Anticommutation bounds for the Kitaev model on a ring of 5 with one edge capped

With Pauli matrices X, Y, Z on 6 sites, H is the sum of
−XᵢXⱼ on i–j = 1–2, 3–4
−YᵢYⱼ on i–j = 1–5, 2–6
−ZᵢZⱼ on i–j = 1–6, 2–3, 4–5
Bound its lowest eigenvalue E₀.

Bounds are rounded outwards (lower ones down, upper ones up). Percentages come from the printed bounds.

The 7 terms alone give E₀ ≥ −7×1 = −7. If strings P anticommute in pairs, (Σ cP)² = Σ c². Split H into such groups, and add up their minima:
  −X₁X₂ − Y₂Y₆ − Z₁Z₆ ≥ −√3
  −X₃X₄ − Z₂Z₃ ≥ −√2
  −Y₁Y₅ − Z₄Z₅ ≥ −√2
So E₀ ≥ −√3 − 2×√2 ≥ −4.561.

Halving some terms between two groups does better:
  −0.5X₁X₂ − Y₁Y₅ − Z₁Z₆ ≥ −1.5
  −0.5X₁X₂ − Y₂Y₆ − Z₂Z₃ ≥ −1.5
  −X₃X₄ − Z₄Z₅ ≥ −√2
So E₀ ≥ −2×1.5 − √2 ≥ −4.415.

From above, take a stabilizer state with Z₁Z₆ = Z₂Z₃ = Z₄Z₅ = +1. The other 4 terms average 0, as each anticommutes with one of these (X₁X₂ with Z₁Z₆, X₃X₄ with Z₂Z₃, Y₁Y₅ with Z₁Z₆, Y₂Y₆ with Z₁Z₆). So E₀ ≤ −3×1 = −3.

Diagonalization certifies −4.18757 ≤ E₀ ≤ −4.18756. Relative to that upper bound, the groups are 5.4% off and the stabilizer state 28%. A moment bound minimizes ⟨H⟩ requiring only ⟨O†O⟩ ≥ 0, for O in the span of 1 and:
  the 18 single Paulis (7 moments after symmetry): no gain over −7
  the 7 terms, knowing only which anticommute (Lovász): E₀ ≥ −4.415, 5.4% off
  the terms, with their true products (18 moments): E₀ ≥ −4.415, 5.4% off
  + all strings on a site or bond (33 moments): E₀ ≥ −4.415, 5.4% off
  + products of touching terms (40 moments): E₀ ≥ −4.18757, <0.001% off
  + products of any two terms (50 moments): E₀ ≥ −4.18757, <0.001% off

Uncertified means of each type of term:
term | Lovász | last relaxation | a ground state
XX | 0.520 | 0.516 | 0.516
YY | 0.667 | 0.621 | 0.621
ZZ | 0.680 | 0.638 | 0.638